Raising a lower bound with T1 and T2 operators, a few at a time: one C–N σ bond and one N–N σ bond of the molecule CN1C=N1

The molecule C₂H₄N₂ (SMILES CN1C=N1, with its heavy atoms numbered from the left). Bond lengths in Å: C1–N2 1.45; N2–N4 1.55. We keep 4 electrons in 4 localized RHF/6-31G* orbitals, and freeze the other 26. Filled in the mean field: 1 = σ(C1–N2), 2 = σ(N2–N4). Empty: 3 = σ*(N2–N4), 4 = σ*(C1–N2).

Let a_p and b_p remove an up and a down electron from orbital p, and E_pq = a_p†a_q + b_p†b_q. Then H = Σ h_pq E_pq + ½ Σ (pq|rs) (E_pq E_rs − δ_qr E_ps) is defined by these rounded integrals, with h_pq = h_qp and (pq|rs) = (qp|rs) = (rs|pq). Any others are set to zero. That can drop small repulsion integrals, apart from their mean field, which we add to h. With that and the rounding, this H is only a model of the active space. Energies are in millihartree.
h11 = −2492, h22 = −2193, h33 = −1549, h44 = −1381, h12 = −133, h13 = −49, h14 = 254, h23 = −253, h24 = 26, h34 = 37
(11|11) = 769, (11|22) = 443, (11|33) = 452, (11|44) = 672, (22|22) = 633, (22|33) = 611, (22|44) = 409, (33|33) = 639, (33|44) = 422, (44|44) = 651
(12|12) = 24, (13|13) = 24, (14|14) = 165, (23|23) = 183, (24|24) = 14, (34|34) = 20
(11|12) = 9, (11|14) = −65, (11|23) = 134, (11|24) = −20, (11|34) = 3, (22|12) = 30, (22|13) = 29, (22|14) = −101, (22|23) = 6, (22|34) = −7, (33|12) = 20, (33|13) = 21, (33|14) = −114, (33|23) = −5, (33|24) = 5, (44|12) = 2, (44|13) = −5, (44|14) = −25, (44|23) = 122, (44|24) = −15, (44|34) = 8
(12|13) = 22, (12|14) = −13, (12|23) = 9, (12|24) = −13, (12|34) = −17, (13|14) = −5, (13|23) = −3, (13|24) = −14, (13|34) = −20, (14|23) = −57, (14|24) = −7, (14|34) = −9, (23|24) = −7, (23|34) = 11, (24|34) = 15

E₀ is the lowest energy of this finite-basis H for 4 electrons with total spin 0. ⟨H⟩ is linear in the moments γ_pq = ⟨E_pq⟩ and Γ(pq|rs) = ⟨E_pq E_rs⟩ − δ_qr γ_ps, the spin-free one- and two-electron reduced density matrices (RDMs). As H is real, we can take the state to be real, with γ_pq = γ_qp and Γ(pq|rs) = Γ(rs|pq) = Γ(qp|sr). Minimizing ⟨H⟩ over all values of the moments that meet a chosen set of necessary conditions is a semidefinite program, and gives a lower bound (the variational 2-RDM method, or bootstrap).

Our operators are the excitations E_pq, the triplet excitations M_pq = √6 b_p†a_q, the singlet pairs S_pq = b_q a_p + b_p a_q, the triplet pairs T_pq = √6 a_q a_p, the hole pairs S† and T†, and c_p = √2 a_p and c†. The square roots only clear fractions. Averaging a state over all directions of its spin leaves γ and Γ unchanged, so we always do so, for trial states too. Then γ and Γ determine the averages of our operators' products, through ⟨a_p†a_q⟩ = γ_pq/2, ⟨a_p†b_r†b_s a_q⟩ = [2Γ(pq|rs) + Γ(ps|rq)]/6 and ⟨a_p†a_r†a_s a_q⟩ = [Γ(pq|rs) − Γ(ps|rq)]/6, and the same with a and b exchanged.

The N-representability conditions that we impose are:
- Sum rules, two for the number of electrons and one for the total spin: Σ γ_pp = 4, Σ_r Γ(pq|rr) = 3γ_pq and Σ_r Γ(pr|rq) = 0.
- The square O†O has ⟨O†O⟩ ≥ 0 for every real combination O of the operators in a chosen basis, so that their moment matrix ⟨A†B⟩ is positive semidefinite. It has a block for each type of operator, and the constant 1 counts as type E. Complete blocks give the P (S, T), Q (S†, T†) and G (E, M) conditions.

For a cubic operator O, the three-body terms cancel in the anticommutator {O†, O} = O†O + OO†, which we take as its square. So ⟨{O†, O}⟩ ≥ 0 is one more condition on the same moments (Erdahl). Cubic operators in the basis get blocks of their own, with entries ⟨{A†, B}⟩. The blocks Ec and Ma hold the products E_pq c_r (spin 1/2) and M_pq a_r (spin 3/2), and if complete they give the T2 condition. Sc and Ta hold S_pq c_r (spin 1/2) and T_pq a_r (spin 3/2), and give T1. Not all are independent, as S_pq c_r + S_qr c_p + S_rp c_q = 0.

This H is small enough to diagonalize, so we do that first. To make a trial state, we take the main kets of the exact lowest state, and optimize and round their amplitudes. This trial state, which we don't normalize, gives an upper bound. In its kets, pq creates the singlet pair a_p†b_q† + a_q†b_p†, and pp creates a_p†b_p†.
ψ = 1000|11 22⟩ − 134|11 33⟩ − 81|22 44⟩ + 14|14 23⟩ − 12|12 34⟩ + 12|33 44⟩ − 10|22 33⟩ − 8|12 33⟩ − 7|12 44⟩ + 6|11 34⟩ − 6|11 44⟩ + 3|11 24⟩ + 3|14 22⟩ + 3|22 34⟩ + 2|13 44⟩ − 2|24 33⟩
Its energy is U ≈ −6286.979, and its correlation energy, counted from its first ket, is 43. The orbitals hold 1.98, 1.96, 0.04 and 0.02 electrons. By the gap we mean U minus the lower bound, and by a gain or loss a rise or fall of the lower bound. We also use E₀ to judge our progress and decide when to stop.

We start with every linear and quadratic operator in the basis. The bound is then −6288.133.

At each step we look for single operators or small groups that would rule out the current minimizer, and shortlist them, mainly by cheap estimates that use ψ. We try each candidate by solving again, and keep the one that raises the bound most per operator. Those that we show or work through are picked afterwards: the winner, and a sample that favours large gains and violations. Choices are made before rounding, and ties or very near ties are broken arbitrarily. Gains, losses and computed bounds follow from the rounded gaps, so a very small gain or loss shows as zero. Moments, matrix entries, weights and other diagnostics are each rounded from unrounded values, so they can disagree in the last digits, or show as zero when small. Numbers are computed in floating point unless they are called proved. Proved bounds are rounded outwards, and the windows between them come from the printed numbers, as do percentages. By the minimizer we mean the optimal moments, taken near their analytic centre if they aren't unique.

The dual solution is a certificate: it writes ⟨H⟩ as the bound plus nonnegative terms, such as weighted squares. A term's slack is its value in ψ, so the slacks add up to the gap and show where the bound, or ψ, falls short. In a tight certificate, an operator's square can therefore have a large weight only if the operator nearly annihilates ψ. A certificate's split into squares isn't unique, so squares that we quote in different places can come from different splits. If a square averages to −v at the minimizer, forcing it up to zero should raise the bound by about kv²/2, where k is its stiffness. A new operator often gains more than that, since it allows other squares too. One extra solve gives the stiffness of every square: 1/k = gᵀ(∇²Φ)⁻¹g, where g is the gradient of that average with respect to the independent moments, and Φ = −μ Σ log det is the interior-point solver's barrier, summed over the blocks and scalar inequalities, at the central path's point with μ = gap/200.

Step 1. The gap is 1.154. We try 23 candidates, and show 11.
Slack in each block or other part of the certificate, leaving out any that rounds to zero: E 0.58, M 0.36, S 0.08, S† 0.07, T 0.03, T† 0.03.
Terms with most slack, taking at most one from each block: the square of E22 + 0.99 E33 + 0.33 E12 − 2 + … with weight 355 has 0.31; the square of M11 + 0.93 M44 − 0.85 M14 − 0.39 M23 + … with weight 79 has 0.26.
(a) The minimizer has Γ(12|34) = 0.022 (0.016 in ψ; coefficient −34 in ⟨H⟩, counting every term with this moment) and Γ(33|33) = 0.0372 (0.0357 in ψ). For A = M32a3 and B = M41a3,
⟨{A†, A}⟩ = 3γ33 − Γ(22|33) − 2Γ(23|32) − 3Γ(33|33) = 0.0002
⟨{A†, B}⟩ = −2Γ(12|34) − Γ(14|32) = −0.026, ⟨{B†, B}⟩ = 3γ44 + Γ(11|33) − 2Γ(11|44) − Γ(13|31) − Γ(14|41) − 2Γ(33|44) − Γ(34|43) = 0.14
So O = A + 0.2B has ⟨{O†, O}⟩ = −0.0046, against 0.0018 in ψ.
Adding M32a3 and M41a3 would give the enlarged matrix the lowest eigenvalue −0.0045, whose eigenvector's square has stiffness 31000, which suggests a gain of 0.31. They gain 0.277, though neither helps alone.
(b) The minimizer has Γ(11|33) = 0.0690 (0.0723 in ψ). For A = S13c2,
⟨{A†, A}⟩ = 4 − 2γ11 − 2γ22 − 2γ33 + Γ(11|22) + 2Γ(11|33) + 2Γ(13|31) + Γ(22|33) = −0.0024
So O = A has ⟨{O†, O}⟩ = −0.0024, against 0.00027 in ψ.
Adding S13c2 would give eigenvalue −0.0024 and stiffness 70000, so we expect 0.20. It gains 0.108.
(c) The minimizer has Γ(34|43) = −0.0020 (0.0006 in ψ; coefficient 20 in ⟨H⟩) and Γ(12|34) = 0.022 (0.016 in ψ; coefficient −34 in ⟨H⟩). For A = S34c1 and B = S44c2,
⟨{A†, A}⟩ = 4 − 2γ11 − 2γ33 − 2γ44 + Γ(11|33) + Γ(11|44) + 2Γ(33|44) + 2Γ(34|43) = 0.0053
⟨{A†, B}⟩ = 2Γ(12|34) = 0.044, ⟨{B†, B}⟩ = 8 − 4γ22 − 8γ44 + 4Γ(22|44) + 4Γ(44|44) = 0.18
So O = A − 0.2B has ⟨{O†, O}⟩ = −0.0051, against 0.0012 in ψ.
Adding S34c1 and S44c2 would give eigenvalue −0.0049 and stiffness 16000, so we expect 0.19. They gain 0.162, though neither helps alone.
Gains from other candidates: E13c2 → 0.082; M11a4 and M21a3 → 0.252; S13c4 → 0.104; S13c4 and S33c2 → 0.253; S24c1 → 0.034; S24c3 → 0.037; S24c3 and S44c1 → 0.166; S33c1 and S34c2 → 0.165.
We keep M32a3 and M41a3. Since M41a3 takes an electron from the nearly empty σ*(N2–N4), and its adjoint takes an electron from the nearly empty σ*(C1–N2), both nearly annihilate ψ, and its square averages to only 0.14 there. The new certificate has M41a3 in the square of M32a3 + 0.13 M41a3, with weight 113, and its cross terms with M41a3 supply −29 of the coefficient −114 of Γ(14|32) in ⟨H⟩.

Step 2. The gap is 0.877. We try 32 candidates, and show 9.
(a) The minimizer has Γ(22|44) = 0.0256 (0.0278 in ψ). For A = S24c1,
⟨{A†, A}⟩ = 4 − 2γ11 − 2γ22 − 2γ44 + Γ(11|22) + Γ(11|44) + 2Γ(22|44) + 2Γ(24|42) = −0.0020
So O = A has ⟨{O†, O}⟩ = −0.0020, against 0.00035 in ψ.
Adding S24c1 would give eigenvalue −0.0020 and stiffness 49000, so we expect 0.10. It gains 0.067.
(b) The minimizer has Γ(33|44) = 0.006 (0.003 in ψ). For A = E42c3,
⟨{A†, A}⟩ = 2γ44 + Γ(22|33) + 2Γ(24|42) − Γ(33|44) = −0.0013
So O = A has ⟨{O†, O}⟩ = −0.0013, against 0.0012 in ψ.
Adding E42c3 would give eigenvalue −0.0013 and stiffness 40000, so we expect 0.034. It gains 0.027.
(c) The minimizer has Γ(33|44) = 0.006 (0.003 in ψ). For A = M31a4 and B = M41a3,
⟨{A†, A}⟩ = 3γ33 − 2Γ(11|33) + Γ(11|44) − Γ(13|31) − Γ(14|41) − 2Γ(33|44) − Γ(34|43) = −0.0006
⟨{A†, B}⟩ = −3Γ(34|34) = −0.015, ⟨{B†, B}⟩ = 3γ44 + Γ(11|33) − 2Γ(11|44) − Γ(13|31) − Γ(14|41) − 2Γ(33|44) − Γ(34|43) = 0.14
So O = A + 0.1B has ⟨{O†, O}⟩ = −0.0022, against 0.0010 in ψ.
Adding M31a4 would give eigenvalue −0.0031 and stiffness 43000, so we expect 0.21. It gains 0.202.
Gains from other candidates: E31c4 → 0.002; M12a3 → 0.002; M21a2, M41a4 and M42a3 → 0.215; M23a4 → 0.023; M32a4 → 0.010; S24c3 and S44c1 → 0.194.
We keep M31a4, which takes two electrons from σ(C1–N2) and σ*(C1–N2) and puts one into σ*(N2–N4). Since M31a4 takes an electron from the nearly empty σ*(C1–N2), and its adjoint puts an electron into the nearly full σ(C1–N2), both nearly annihilate ψ, and its square averages to only 0.0015 there. The new certificate has M31a4 in the square of M31a4 + 0.78 M32a3 + 0.14 M41a3, with weight 76.

Step 3. The gap is 0.675. We try 31 candidates, and show 10.
Slack by part: E 0.32, M 0.02, S 0.08, S† 0.04, T 0.04, T† 0.04, Ma 0.14.
Terms with most slack: the square of E23 − 0.72 E33 − 0.72 E22 + 1.42 + … with weight 277 has 0.15; the square of M32a3 + 0.15 M41a3 + 0.03 M31a4 with weight 120 has 0.09.
(a) The minimizer has Γ(33|44) = 0.006 (0.003 in ψ). For A = M31a4 and B = M13a4,
⟨{A†, A}⟩ = 3γ33 − 2Γ(11|33) + Γ(11|44) − Γ(13|31) − Γ(14|41) − 2Γ(33|44) − Γ(34|43) = 0.0001
⟨{A†, B}⟩ = −3Γ(13|13) = 0.108, ⟨{B†, B}⟩ = 3γ11 − 2Γ(11|33) − 2Γ(11|44) − Γ(13|31) − Γ(14|41) + Γ(33|44) − Γ(34|43) = 5.85
So O = A − 0.02B has ⟨{O†, O}⟩ = −0.0019, against 0.0015 in ψ.
Adding M13a4 would give eigenvalue −0.0024 and stiffness 26000, so we expect 0.075. It gains 0.162.
(b) The minimizer has Γ(33|44) = 0.006 (0.003 in ψ). For A = E42c3,
⟨{A†, A}⟩ = 2γ44 + Γ(22|33) + 2Γ(24|42) − Γ(33|44) = −0.0007
So O = A has ⟨{O†, O}⟩ = −0.00070, against 0.0012 in ψ.
Adding E42c3 would give eigenvalue −0.00072 and stiffness 24000, so we expect 0.006. It gains 0.006.
Gains from other candidates: M11a2 → 0.038; M11a4 → 0.019; M21a2 → 0.001; M21a2 and M42a3 → 0.069; M42a3 → 0.003; M42a4 → 0.038; S11c2 and S33c2 → 0.075; S23c4, S24c3 and S44c1 → 0.089.
We keep M13a4, which takes two electrons from σ*(N2–N4) and σ*(C1–N2) and puts one into σ(C1–N2).

Step 4. The gap is 0.513. We try 27 candidates, and show 11.
(a) The minimizer has γ33 = 0.0384 (0.0378 in ψ) and Γ(12|43) = 0.0019 (0.0009 in ψ; coefficient −34 in ⟨H⟩). For A = S14c3, B = S33c2 and C = S44c2,
⟨{A†, A}⟩ = 4 − 2γ11 − 2γ33 − 2γ44 + Γ(11|33) + 2Γ(11|44) + 2Γ(14|41) + Γ(33|44) = 0.0071
⟨{A†, B}⟩ = −2Γ(12|43) − 2Γ(13|42) = −0.0056, ⟨{B†, B}⟩ = 8 − 4γ22 − 8γ33 + 4Γ(22|33) + 4Γ(33|33) = 0.0008
⟨{A†, C}⟩ = 2Γ(14|32) = −0.036, ⟨{B†, C}⟩ = 4Γ(34|34) = 0.007, ⟨{C†, C}⟩ = 8 − 4γ22 − 8γ44 + 4Γ(22|44) + 4Γ(44|44) = 0.19
So O = A + B + 0.2C has ⟨{O†, O}⟩ = −0.0073, against 0.0038 in ψ.
Adding S14c3, S33c2 and S44c2 would give eigenvalue −0.0039 and stiffness 6800, so we expect 0.052. They gain 0.026, though none of them helps alone.
(b) The minimizer has Γ(12|34) = 0.0190 (0.0157 in ψ; coefficient −34 in ⟨H⟩) and Γ(33|33) = 0.03597 (0.03570 in ψ). For A = M32a3, B = M41a3, C = M21a3 and D = M13a4,
⟨{A†, A}⟩ = 3γ33 − Γ(22|33) − 2Γ(23|32) − 3Γ(33|33) = 0.00306
⟨{A†, B}⟩ = −2Γ(12|34) − Γ(14|32) = −0.0201, ⟨{B†, B}⟩ = 3γ44 + Γ(11|33) − 2Γ(11|44) − Γ(13|31) − Γ(14|41) − 2Γ(33|44) − Γ(34|43) = 0.140
⟨{A†, C}⟩ = −3Γ(12|32) = 0.0076, ⟨{B†, C}⟩ = 3γ24 − 2Γ(11|24) − Γ(12|41) − Γ(23|34) − 2Γ(24|33) = 0.000, ⟨{C†, C}⟩ = 3γ22 − 2Γ(11|22) + Γ(11|33) − Γ(12|21) − Γ(13|31) − 2Γ(22|33) − Γ(23|32) = 0.14
⟨{A†, D}⟩ = 2Γ(13|24) + Γ(14|23) = 0.096, ⟨{B†, D}⟩ = 3Γ(14|14) = −0.49, ⟨{C†, D}⟩ = 3Γ(12|14) = 0.00, ⟨{D†, D}⟩ = 3γ11 − 2Γ(11|33) − 2Γ(11|44) − Γ(13|31) − Γ(14|41) + Γ(33|44) − Γ(34|43) = 5.84
So O = A + 0.1B − 0.05C − 0.006D has ⟨{O†, O}⟩ = −0.00032, against 0.00066 in ψ.
Adding M21a3 would give eigenvalue −0.00066 and stiffness 98000, so we expect 0.021. It gains 0.052.
Gains from other candidates: M11a2 → 0.027; M11a3 → 0.004; M12a3 → 0.013; M23a4 → 0.030; M31a3 → 0.005; M42a4 → 0.027; M43a4 → 0.006; S14c3 and S33c2 → 0.019; S24c1 → 0.007.
We keep M21a3, which takes two electrons from σ(C1–N2) and σ*(N2–N4) and puts one into σ(N2–N4).

Step 5. The gap is 0.461. We try 29 candidates, and show 9.
Slack by part: E 0.253, M 0.039, S 0.033, S† 0.029, T 0.027, T† 0.027, Ma 0.053.
Terms with most slack: the square of E23 − 0.54 E22 − 0.54 E33 + 1.05 + … with weight 350 has 0.14; the square of M32a3 − 0.47 M31a4 + 0.12 M41a3 + … with weight 26 has 0.038.
The minimizer has Γ(13|22) = −0.007 (0.000 in ψ; coefficient 58 in ⟨H⟩). For A = M12a3, B = M32a3 and C = M21a3,
⟨{A†, A}⟩ = 3γ11 − 2Γ(11|22) − 2Γ(11|33) − Γ(12|21) − Γ(13|31) + Γ(22|33) − Γ(23|32) = 0.00019
⟨{A†, B}⟩ = 3γ13 − Γ(12|23) − 2Γ(13|22) − 3Γ(13|33) = 0.0010, ⟨{B†, B}⟩ = 3γ33 − Γ(22|33) − 2Γ(23|32) − 3Γ(33|33) = 0.0032
⟨{A†, C}⟩ = −3Γ(12|12) = −0.0068, ⟨{B†, C}⟩ = −3Γ(12|32) = 0.002, ⟨{C†, C}⟩ = 3γ22 − 2Γ(11|22) + Γ(11|33) − Γ(12|21) − Γ(13|31) − 2Γ(22|33) − Γ(23|32) = 0.14
So O = A − 0.3B + 0.05C has ⟨{O†, O}⟩ = −0.00051, against 0.00038 in ψ.
Adding M12a3 would give eigenvalue −0.00071 and stiffness 17000, so we expect 0.004. It gains 0.006.
Other candidates:
add | lowest eigenvector of the enlarged matrix | eigenvalue −v | eigenvector's square in ψ | k | kv²/2 | gain
E24c1 | E24c1 | −0.00039 | 0.0011 | 15000 | 0.001 | 0.003
M11a2 | 0.7 M11a2 + 0.7 M31a4 − 0.07 M41a3 + … | −0.0033 | 0.00051 | 11000 | 0.060 | 0.039
M21a2, M31a3, M32a4, M42a3 | 0.7 M42a3 − 0.5 M21a2 + 0.5 M31a3 − 0.2 M32a4 + … | −0.0057 | 0.00038 | 6400 | 0.10 | 0.167
M23a4 | 0.8 M31a4 − 0.7 M32a3 − 0.09 M41a3 + 0.012 M23a4 + … | −0.00079 | 0.00087 | 180000 | 0.056 | 0.038
M31a3, M32a4, M42a3 | 0.7 M31a3 + 0.7 M42a3 − 0.2 M32a4 − 0.09 M41a3 + … | −0.0042 | 0.00048 | 10000 | 0.088 | 0.072
M42a4 | 0.7 M31a4 + 0.7 M42a4 − 0.2 M41a3 + … | −0.0033 | 0.0014 | 11000 | 0.060 | 0.039
S14c3, S33c2, S44c2 | 0.7 S14c3 + 0.7 S33c2 + 0.1 S44c2 | −0.0043 | 0.0012 | 7500 | 0.069 | 0.037
S24c3 | S24c3 | −0.0014 | 0.00020 | 11000 | 0.011 | 0.013
We keep M21a2, M31a3, M32a4 and M42a3.

Step 6. The gap is 0.294. We try 23 candidates, and show 7.
(a) The minimizer has Γ(14|33) = 0.0014 (0.0000 in ψ; coefficient −228 in ⟨H⟩) and γ33 = 0.0382 (0.0378 in ψ). For A = S13c2, B = S34c2 and C = S33c1,
⟨{A†, A}⟩ = 4 − 2γ11 − 2γ22 − 2γ33 + Γ(11|22) + 2Γ(11|33) + 2Γ(13|31) + Γ(22|33) = 0.0002
⟨{A†, B}⟩ = −2γ14 + 2Γ(13|34) + Γ(14|22) + 2Γ(14|33) = 0.00116, ⟨{B†, B}⟩ = 4 − 2γ22 − 2γ33 − 2γ44 + Γ(22|33) + Γ(22|44) + 2Γ(33|44) + 2Γ(34|43) = 0.0064
⟨{A†, C}⟩ = 2γ23 + 2Γ(12|31) − 2Γ(23|33) = −0.0001, ⟨{B†, C}⟩ = 2Γ(12|34) = 0.0332, ⟨{C†, C}⟩ = 8 − 4γ11 − 8γ33 + 4Γ(11|33) + 4Γ(33|33) = 0.190
So O = A − 0.8B + 0.15C has ⟨{O†, O}⟩ = −0.0013, against 0.00075 in ψ.
Adding S13c2, S33c1 and S34c2 would give eigenvalue −0.00076 and stiffness 21000, so we expect 0.006. They gain 0.006, though none of them helps alone.
(b) The minimizer has Γ(33|44) = 0.0038 (0.0027 in ψ) and Γ(12|34) = 0.0166 (0.0157 in ψ; coefficient −34 in ⟨H⟩). For A = M31a3, B = M42a3, C = M32a4 and D = M23a4,
⟨{A†, A}⟩ = 3γ33 − Γ(11|33) − 2Γ(13|31) − 3Γ(33|33) = 0.00866
⟨{A†, B}⟩ = −2Γ(12|43) − Γ(13|42) = −0.00217, ⟨{B†, B}⟩ = 3γ44 + Γ(22|33) − 2Γ(22|44) − Γ(23|32) − Γ(24|42) − 2Γ(33|44) − Γ(34|43) = 0.0016
⟨{A†, C}⟩ = Γ(12|34) − Γ(14|32) = 0.03419, ⟨{B†, C}⟩ = −3Γ(34|34) = −0.0104, ⟨{C†, C}⟩ = 3γ33 − 2Γ(22|33) + Γ(22|44) − Γ(23|32) − Γ(24|42) − 2Γ(33|44) − Γ(34|43) = 0.1425
⟨{A†, D}⟩ = Γ(13|24) + 2Γ(14|23) = 0.162, ⟨{B†, D}⟩ = 3Γ(24|24) = −0.035, ⟨{C†, D}⟩ = −3Γ(23|23) = 0.790, ⟨{D†, D}⟩ = 3γ22 − 2Γ(22|33) − 2Γ(22|44) − Γ(23|32) − Γ(24|42) + Γ(33|44) − Γ(34|43) = 5.84
So O = A − 0.7B − 0.45C + 0.03D has ⟨{O†, O}⟩ = −0.00087, against 0.00017 in ψ.
Adding M23a4 would give eigenvalue −0.0013 and stiffness 72000, so we expect 0.061. It gains 0.060.
Gains from other candidates: M11a4 → 0.020; M12a3 → 0.034; M22a4 → 0.004; M33a4 → 0.023; M41a2 → 0.008.
We keep M23a4, which takes two electrons from σ*(N2–N4) and σ*(C1–N2) and puts one into σ(N2–N4). To see why M32a4 and M23a4 go together, note that (M32a4)†|11 33⟩ = −(M23a4)†|11 22⟩. These kets have amplitudes −134 and 1000 in ψ, so they cancel in the adjoint of M32a4 − 0.13 M23a4. Its square averages to 0.038 in ψ, against 0.14 for M32a4 alone. The new certificate has M23a4 in the square of M21a2 − 0.77 M31a4 + 0.75 M32a3 + 0.38 M32a4 − 0.04 M23a4 + …, with weight 55, and its cross terms with M23a4 supply −9.5 of the coefficient −14 of Γ(23|24) in ⟨H⟩.

Step 7. The gap is 0.234. We try 22 candidates, and show 9.
Terms with most slack: the square of E14 − 0.39 E23 + 0.1 E41 − 0.09 E32 + … with weight 473 has 0.08; the square of M23 − 0.34 M11 − 0.31 M44 + 0.27 M14 + … with weight 70 has 0.029.
(a) The minimizer has Γ(13|33) = −0.0004 (0.0001 in ψ; coefficient 42 in ⟨H⟩). For A = M33a4, B = M31a4, C = M21a3 and D = M41a3,
⟨{A†, A}⟩ = 3γ33 − 3Γ(33|33) − Γ(33|44) − 2Γ(34|43) = 0.0024
⟨{A†, B}⟩ = −3Γ(13|33) + Γ(13|44) − Γ(14|43) = 0.00090, ⟨{B†, B}⟩ = 3γ33 − 2Γ(11|33) + Γ(11|44) − Γ(13|31) − Γ(14|41) − 2Γ(33|44) − Γ(34|43) = 0.0018
⟨{A†, C}⟩ = Γ(12|34) + 2Γ(14|32) = −0.0183, ⟨{B†, C}⟩ = −3Γ(23|43) = 0.0049, ⟨{C†, C}⟩ = 3γ22 − 2Γ(11|22) + Γ(11|33) − Γ(12|21) − Γ(13|31) − 2Γ(22|33) − Γ(23|32) = 0.144
⟨{A†, D}⟩ = 3Γ(14|34) = 0.0012, ⟨{B†, D}⟩ = −3Γ(34|34) = −0.011, ⟨{C†, D}⟩ = 3γ24 − 2Γ(11|24) − Γ(12|41) − Γ(23|34) − 2Γ(24|33) = 0.001, ⟨{D†, D}⟩ = 3γ44 + Γ(11|33) − 2Γ(11|44) − Γ(13|31) − Γ(14|41) − 2Γ(33|44) − Γ(34|43) = 0.14
So O = A − 0.8B + 0.2C − 0.07D has ⟨{O†, O}⟩ = −0.0018, against 0.0011 in ψ.
Adding M33a4 would give eigenvalue −0.0018 and stiffness 13000, so we expect 0.021. It gains 0.022.
(b) The minimizer has Γ(22|24) = 0.012 (0.006 in ψ; coefficient 0 in ⟨H⟩). For A = M21a2, B = M21a4 and C = M32a4,
⟨{A†, A}⟩ = 3γ22 − Γ(11|22) − 2Γ(12|21) − 3Γ(22|22) = 0.00246
⟨{A†, B}⟩ = Γ(11|24) − Γ(12|41) − 3Γ(22|24) = −0.00094, ⟨{B†, B}⟩ = 3γ22 − 2Γ(11|22) + Γ(11|44) − Γ(12|21) − Γ(14|41) − 2Γ(22|44) − Γ(24|42) = 0.0014
⟨{A†, C}⟩ = Γ(12|34) + 2Γ(14|32) = −0.0183, ⟨{B†, C}⟩ = −3Γ(12|32) = 0.0010, ⟨{C†, C}⟩ = 3γ33 − 2Γ(22|33) + Γ(22|44) − Γ(23|32) − Γ(24|42) − 2Γ(33|44) − Γ(34|43) = 0.145
So O = A + 0.5B + 0.12C has ⟨{O†, O}⟩ = −0.00031, against 0.00023 in ψ.
Adding M21a4 would give eigenvalue −0.00073 and stiffness 23000, so we expect 0.006. It gains 0.049.
Gains from other candidates: M12a3 → 0.040; M22a3 → 0.041; M22a4 → 0.007; M31a2 → 0.007; M41a2 → 0.014; M42a4 → 0.006; S13c4, S24c1 and S33c1 → 0.022.
We keep M21a4, which takes two electrons from σ(C1–N2) and σ*(C1–N2) and puts one into σ(N2–N4).

Step 8. The gap is 0.185. We try 22 candidates, and show 7.
(a) The minimizer has γ13 = −0.0033 (0.0000 in ψ; coefficient −98 in ⟨H⟩) and γ44 = 0.0159 (0.0154 in ψ). For A = S24c3, B = S11c4 and C = S14c2,
⟨{A†, A}⟩ = 4 − 2γ22 − 2γ33 − 2γ44 + Γ(22|33) + 2Γ(22|44) + 2Γ(24|42) + Γ(33|44) = 0.00020
⟨{A†, B}⟩ = −2Γ(12|13) = 0.00068, ⟨{B†, B}⟩ = 8 − 8γ11 − 4γ44 + 4Γ(11|11) + 4Γ(11|44) = 0.0019
⟨{A†, C}⟩ = γ13 + Γ(12|23) − Γ(13|44) − Γ(14|43) = −0.0014, ⟨{B†, C}⟩ = 2γ12 − 2Γ(11|12) + 2Γ(14|42) = 0.0009, ⟨{C†, C}⟩ = 4 − 2γ11 − 2γ22 − 2γ44 + Γ(11|22) + 2Γ(11|44) + 2Γ(14|41) + Γ(22|44) = 0.007
So O = A − 0.4B + 0.2C has ⟨{O†, O}⟩ = −0.00046, against 0.00029 in ψ.
Adding S11c4, S14c2 and S24c3 would give eigenvalue −0.00041 and stiffness 88000, so we expect 0.007. They gain 0.008, though none of them helps alone.
(b) The minimizer has Γ(12|13) = −0.00034 (0.00001 in ψ; coefficient 44 in ⟨H⟩). For A = M21a2, B = M12a3, C = M21a3 and D = M32a4,
⟨{A†, A}⟩ = 3γ22 − Γ(11|22) − 2Γ(12|21) − 3Γ(22|22) = 0.00245
⟨{A†, B}⟩ = 3Γ(12|13) = −0.00102, ⟨{B†, B}⟩ = 3γ11 − 2Γ(11|22) − 2Γ(11|33) − Γ(12|21) − Γ(13|31) + Γ(22|33) − Γ(23|32) = 0.0014
⟨{A†, C}⟩ = Γ(11|23) − Γ(12|31) − 3Γ(22|23) = −0.0005, ⟨{B†, C}⟩ = −3Γ(12|12) = −0.0115, ⟨{C†, C}⟩ = 3γ22 − 2Γ(11|22) + Γ(11|33) − Γ(12|21) − Γ(13|31) − 2Γ(22|33) − Γ(23|32) = 0.145
⟨{A†, D}⟩ = Γ(12|34) + 2Γ(14|32) = −0.0182, ⟨{B†, D}⟩ = −3Γ(13|43) = −0.0004, ⟨{C†, D}⟩ = 0, ⟨{D†, D}⟩ = 3γ33 − 2Γ(22|33) + Γ(22|44) − Γ(23|32) − Γ(24|42) − 2Γ(33|44) − Γ(34|43) = 0.145
So O = A + 0.9B + 0.1C + 0.1D has ⟨{O†, O}⟩ = −0.0012, against 0.00070 in ψ.
Adding M12a3 would give eigenvalue −0.0016 and stiffness 13000, so we expect 0.017. It gains 0.030.
Gains from other candidates: M11a2 → 0.007; M12a4 → 0.029; M22a4 → 0.004; M33a4 → 0.017; M41a2 → 0.016.
We keep M12a3, which takes two electrons from σ(N2–N4) and σ*(N2–N4) and puts one into σ(C1–N2). The new certificate has M12a3 in the square of M31a4 + 0.74 M42a3 + 0.39 M12a3 + 0.34 M21a2 + …, with weight 112, and its cross terms with M12a3 supply −129 of the coefficient −202 of Γ(14|22) in ⟨H⟩.

Step 9. The gap is 0.155. We try 22 candidates, and show 9.
Slack by part: E 0.078, M 0.021, S 0.020, S† 0.011, Ma 0.025.
Terms with most slack: the square of E14 − 0.26 E23 + 0.09 E41 − 0.08 E32 + … with weight 534 has 0.072; the square of S33 + 0.8 S34 − 0.31 S44 − 0.15 S14 + … with weight 63 has 0.017.
(a) The minimizer has γ13 = −0.005 (0.000 in ψ; coefficient −98 in ⟨H⟩) and γ24 = 0.011 (0.006 in ψ; coefficient 52 in ⟨H⟩). For A = S24c3, B = S44c1 and C = S14c2,
⟨{A†, A}⟩ = 4 − 2γ22 − 2γ33 − 2γ44 + Γ(22|33) + 2Γ(22|44) + 2Γ(24|42) + Γ(33|44) = 0.00020
⟨{A†, B}⟩ = 2Γ(13|42) = 0.00034, ⟨{B†, B}⟩ = 8 − 4γ11 − 8γ44 + 4Γ(11|44) + 4Γ(44|44) = 0.0020
⟨{A†, C}⟩ = γ13 + Γ(12|23) − Γ(13|44) − Γ(14|43) = −0.00124, ⟨{B†, C}⟩ = 2γ24 + 2Γ(12|41) − 2Γ(24|44) = 0.0010, ⟨{C†, C}⟩ = 4 − 2γ11 − 2γ22 − 2γ44 + Γ(11|22) + 2Γ(11|44) + 2Γ(14|41) + Γ(22|44) = 0.0068
So O = A − 0.3B + 0.2C has ⟨{O†, O}⟩ = −0.00017, against 0.000073 in ψ.
Adding S14c2, S24c3 and S44c1 would give eigenvalue −0.00015 and stiffness 190000, so we expect 0.002. They gain 0.002, though none of them helps alone.
(b) The minimizer has Γ(11|24) = 0.022 (0.012 in ψ; coefficient −40 in ⟨H⟩) and Γ(12|41) = −0.011 (−0.006 in ψ; coefficient −26 in ⟨H⟩). For A = M21a2, B = M21a4, C = M32a4 and D = M12a4,
⟨{A†, A}⟩ = 3γ22 − Γ(11|22) − 2Γ(12|21) − 3Γ(22|22) = 0.00243
⟨{A†, B}⟩ = Γ(11|24) − Γ(12|41) − 3Γ(22|24) = −0.00024, ⟨{B†, B}⟩ = 3γ22 − 2Γ(11|22) + Γ(11|44) − Γ(12|21) − Γ(14|41) − 2Γ(22|44) − Γ(24|42) = 0.00116
⟨{A†, C}⟩ = Γ(12|34) + 2Γ(14|32) = −0.01819, ⟨{B†, C}⟩ = −3Γ(12|32) = 0.0021, ⟨{C†, C}⟩ = 3γ33 − 2Γ(22|33) + Γ(22|44) − Γ(23|32) − Γ(24|42) − 2Γ(33|44) − Γ(34|43) = 0.145
⟨{A†, D}⟩ = 3Γ(12|14) = 0.00427, ⟨{B†, D}⟩ = −3Γ(12|12) = −0.0109, ⟨{C†, D}⟩ = 3γ13 − Γ(12|23) − 2Γ(13|22) − 2Γ(13|44) − Γ(14|43) = −0.0005, ⟨{D†, D}⟩ = 3γ11 − 2Γ(11|22) − 2Γ(11|44) − Γ(12|21) − Γ(14|41) + Γ(22|44) − Γ(24|42) = 0.145
So O = A − 0.7B + 0.13C − 0.1D has ⟨{O†, O}⟩ = −0.00024, against 0.00042 in ψ.
Adding M12a4 would give eigenvalue −0.00036 and stiffness 210000, so we expect 0.014. It gains 0.022.
Gains from other candidates: M11a3 → 0.005; M11a4 → 0.013; M22a4 → 0.009; M33a4 → 0.008; M41a2 → 0.016; M42a4 → 0.009; S24c3 and S44c3 → 0.000.
We keep M12a4, which takes two electrons from σ(N2–N4) and σ*(C1–N2) and puts one into σ(C1–N2).

Step 10. The gap is 0.133. We try 17 candidates, and show 9.
(a) The minimizer has Γ(14|22) = 0.0088 (0.0108 in ψ; coefficient −202 in ⟨H⟩) and Γ(24|42) = −0.0153 (−0.0149 in ψ; coefficient 14 in ⟨H⟩). For A = S24c3, B = S23c1 and C = S22c4,
⟨{A†, A}⟩ = 4 − 2γ22 − 2γ33 − 2γ44 + Γ(22|33) + 2Γ(22|44) + 2Γ(24|42) + Γ(33|44) = 0.000233
⟨{A†, B}⟩ = γ14 − Γ(12|24) + Γ(13|34) − Γ(14|22) = 0.000472, ⟨{B†, B}⟩ = 4 − 2γ11 − 2γ22 − 2γ33 + Γ(11|22) + Γ(11|33) + 2Γ(22|33) + 2Γ(23|32) = 0.00670
⟨{A†, C}⟩ = 2γ23 − 2Γ(22|23) + 2Γ(24|43) = −0.00026, ⟨{B†, C}⟩ = 2Γ(14|32) = −0.03423, ⟨{C†, C}⟩ = 8 − 8γ22 − 4γ44 + 4Γ(22|22) + 4Γ(22|44) = 0.1932
So O = A − 0.6B − 0.1C has ⟨{O†, O}⟩ = −0.000045, against 0.00039 in ψ.
Adding S22c4, S23c1 and S24c3 would give eigenvalue −0.000037 and stiffness 27000, so we expect less than 0.001. They gain 0.000.
(b) The minimizer has Γ(11|13) = −0.004 (0.000 in ψ; coefficient 0 in ⟨H⟩). For A = M11a2, B = M12a3, C = M41a3 and D = M12a4,
⟨{A†, A}⟩ = 3γ11 − 3Γ(11|11) − Γ(11|22) − 2Γ(12|21) = 0.002455
⟨{A†, B}⟩ = 3Γ(11|13) + Γ(12|23) − Γ(13|22) = −0.00079, ⟨{B†, B}⟩ = 3γ11 − 2Γ(11|22) − 2Γ(11|33) − Γ(12|21) − Γ(13|31) + Γ(22|33) − Γ(23|32) = 0.00115
⟨{A†, C}⟩ = −Γ(12|34) − 2Γ(14|32) = 0.01823, ⟨{B†, C}⟩ = −3Γ(12|14) = −0.00312, ⟨{C†, C}⟩ = 3γ44 + Γ(11|33) − 2Γ(11|44) − Γ(13|31) − Γ(14|41) − 2Γ(33|44) − Γ(34|43) = 0.1452
⟨{A†, D}⟩ = 3Γ(11|14) + Γ(12|24) − Γ(14|22) = 0.0032, ⟨{B†, D}⟩ = −2Γ(11|34) − Γ(13|41) + Γ(22|34) − Γ(23|42) = 0.0032, ⟨{C†, D}⟩ = 0, ⟨{D†, D}⟩ = 3γ11 − 2Γ(11|22) − 2Γ(11|44) − Γ(12|21) − Γ(14|41) + Γ(22|44) − Γ(24|42) = 0.145
So O = A + 0.4B − 0.12C − 0.03D has ⟨{O†, O}⟩ = −0.00012, against 0.00023 in ψ.
Adding M11a2 would give eigenvalue −0.00023 and stiffness 36000, so we expect 0.001. It gains 0.015.
Gains from other candidates: M11a3 → 0.012; M11a4 → 0.005; M22a3 → 0.009; M31a2 → 0.010; M41a2 → 0.008; M42a4 → 0.015; M43a4 → 0.007.
We keep M11a2, which takes two electrons from σ(C1–N2) and σ(N2–N4) and puts one into σ(C1–N2). The new certificate has M11a2 in the square of M11a2 − 0.84 M31a3 − 0.41 M32a3 − 0.022 M12a4 + …, with weight 181, and its cross terms with M11a2 supply −24 of the coefficient −130 of Γ(11|14) in ⟨H⟩.

Step 11. The gap is 0.118. We try 15 candidates, and show 6.
add | eigenvector | −v | in ψ | k | kv²/2 | gain
M11a3, M11a4, M31a2 | 0.6 M11a3 + 0.5 M21a2 − 0.4 M31a3 − 0.4 M11a4 + … | −0.00068 | 0.000029 | 10000 | 0.002 | 0.018
M22a3 | 0.5 M21a2 − 0.5 M22a3 − 0.4 M21a4 − 0.4 M31a3 + … | −0.00025 | 0.00012 | 20000 | 0.001 | 0.010
M22a4 | 0.5 M21a2 + 0.5 M31a4 + 0.4 M22a4 − 0.4 M42a3 + … | −0.00034 | 0.00011 | 41000 | 0.002 | 0.007
M33a4 | 0.7 M33a4 − 0.6 M31a4 − 0.3 M31a3 + 0.2 M42a3 + … | −0.00051 | 0.000060 | 16000 | 0.002 | 0.003
M41a2 | 0.6 M12a3 − 0.6 M21a2 + 0.4 M42a3 − 0.007 M41a2 + … | −0.00018 | 0.000040 | 700000 | 0.011 | 0.015
M43a4 | 0.7 M43a4 + 0.5 M31a4 + 0.4 M42a3 + 0.2 M12a3 + … | −0.00043 | 0.000053 | 42000 | 0.004 | 0.006
We keep M41a2, which takes two electrons from σ(C1–N2) and σ(N2–N4) and puts one into σ*(C1–N2).

Step 12. The gap is 0.103. We try 10 candidates, and show 6.
add | eigenvector | −v | in ψ | k | kv²/2 | gain
M11a3 | 0.5 M11a3 + 0.5 M21a2 − 0.4 M31a3 + 0.3 M31a4 + … | −0.00050 | 0.00022 | 14000 | 0.002 | 0.007
M11a4 | 0.7 M11a4 − 0.4 M21a2 + 0.4 M11a2 + 0.3 M31a3 + … | −0.00019 | 0.000049 | 33000 | 0.001 | 0.003
M22a3 | 0.5 M22a3 − 0.5 M21a2 + 0.4 M31a3 − 0.3 M11a2 + … | −0.00042 | 0.00018 | 13000 | 0.001 | 0.008
M22a4 | 0.7 M31a4 + 0.5 M22a4 − 0.3 M21a4 + 0.3 M21a2 + … | −0.00036 | 0.000069 | 24000 | 0.002 | 0.003
M31a2 | 0.7 M21a4 − 0.6 M31a4 − 0.4 M21a2 + 0.009 M31a2 + … | −0.000083 | 0.000019 | 1100000 | 0.004 | 0.006
M43a4 | 0.7 M43a4 + 0.5 M32a3 + 0.4 M31a4 + 0.2 M42a3 + … | −0.00033 | 0.000021 | 30000 | 0.002 | 0.003
We keep M22a3, which takes two electrons from σ(N2–N4) and σ*(N2–N4) and puts one into σ(N2–N4). The new certificate has M22a3 in the square of M32a3 − 0.68 M31a4 + 0.43 M21a4 + 0.24 M22a3 + …, with weight 91.

Step 13. The gap is 0.095. We try 8 candidates, and show 5.
Slack by part: E 0.048, M 0.011, S 0.014, S† 0.007, Ma 0.015.
Terms with most slack: the square of E14 − 0.62 E23 − 0.12 E32 + 0.11 E41 + … with weight 220 has 0.048; the square of S33 − 0.96 S44 + 0.13 S22 + 0.09 S34 + … with weight 111 has 0.011.
add | eigenvector | −v | in ψ | k | kv²/2 | gain
M11a3, M22a4, M33a4 | 0.5 M42a3 − 0.4 M22a4 + 0.4 M33a4 + 0.4 M11a3 + … | −0.00028 | 0.000036 | 50000 | 0.002 | 0.008
M22a4 | 0.6 M22a4 − 0.5 M42a3 + 0.4 M21a2 + 0.4 M22a3 + … | −0.00018 | 0.000026 | 75000 | 0.001 | 0.002
M31a2 | 0.6 M22a3 + 0.5 M21a2 − 0.4 M31a3 − 0.018 M31a2 + … | −0.00011 | 0.000028 | 65000 | <0.001 | 0.001
M33a4 | 0.7 M33a4 + 0.6 M42a3 + 0.3 M31a4 − 0.2 M22a3 + … | −0.00017 | 0.000030 | 100000 | 0.001 | 0.003
M43a4 | 0.7 M31a4 + 0.6 M43a4 + 0.3 M42a3 − 0.1 M21a4 + … | −0.000084 | 0.000014 | 93000 | <0.001 | 0.001
We keep M11a3, M22a4 and M33a4.

With 19 operators added, the bound is −6287.066 and the gap is 0.087. We stop here, because little is left to gain in this way.

To judge what completing one block would gain, we can add up kv²/2 over the negative eigenvectors that it would have at the last minimizer:
block | lowest eigenvalue | Σ kv²/2 | gain
Ec | −0.0011 | 0.050 | 0.069
Ma | −0.000034 | 0.002 | 0.004
Sc | −0.000035 | 0.002 | 0.004
Ta | 0 | 0 | 0.000
Completing every cubic block would leave a gap of 0.018.

To see which of the first 12 choices still matter, we take each out of the final basis in turn:
operators | gain when added | loss if removed now
M32a3, M41a3 | 0.277 | 0.005
M31a4 | 0.202 | 0.003
M13a4 | 0.162 | 0.003
M21a3 | 0.052 | 0.002
M21a2, M31a3, M32a4, M42a3 | 0.167 | 0.032
M23a4 | 0.060 | 0.008
M21a4 | 0.049 | 0.006
M12a3 | 0.030 | 0.000
M12a4 | 0.022 | 0.004
M11a2 | 0.015 | 0.003
M41a2 | 0.015 | 0.003
M22a3 | 0.008 | 0.002

Call an orbital full if it holds over 1.5 electrons in ψ, empty if under 0.5, and otherwise half-full. This is what the bound loses when a whole class of operators is taken out of the basis, leaving aside the constant and any linear operators:
block | takes electrons from | puts them into | operators | loss
Ma | full, full | full | 2 | 0.007
Ma | empty, full | full | 7 | 0.128
Ma | empty, empty | full | 2 | 0.017
Ma | empty, full | empty | 6 | 0.118
Ma | empty, empty | empty | 1 | 0.003
Ma | full, full | empty | 1 | 0.003

The sum-of-squares certificate for the conditions that we chose, rounded to rational numbers and verified in exact arithmetic, proves E₀ ≥ −6287.067. These are some of its main squares:
weight | operator | slack
237 | E14 − 0.54 E23 − 0.11 E32 − 0.1 + … | 0.047
167 | S33 + 0.29 S34 + 0.13 S22 + 0.03 S24 + … | 0.007
208 | M21a2 + 0.54 M31a3 − 0.3 M33a4 − 0.27 M42a3 + … | 0.001
204 | M32a3 − 0.65 M11a2 + 0.5 M31a3 + 0.24 M42a3 + … | 0.004
122 | M33a4 + 0.48 M11a3 − 0.4 M21a4 − 0.13 M12a4 + … | 0.007
59 | M11a3 − 0.71 M22a4 + 0.41 M22a3 − 0.26 M42a3 + … | 0.003
Note that S33|11 33⟩ = S22|11 22⟩. These kets have amplitudes −134 and 1000 in ψ, so they cancel in S33 + 0.13 S22. Its square averages to 0.0010 in ψ, against 0.071 for S33 alone.

With the trial state, we have proved −6287.067 ≤ E₀ ≤ −6286.979, a window of 0.088, or 0.20% of ψ's correlation energy. Our earlier diagonalization gave E₀ ≈ −6286.998, so the lower bound is off by 0.069 and the upper by 0.019.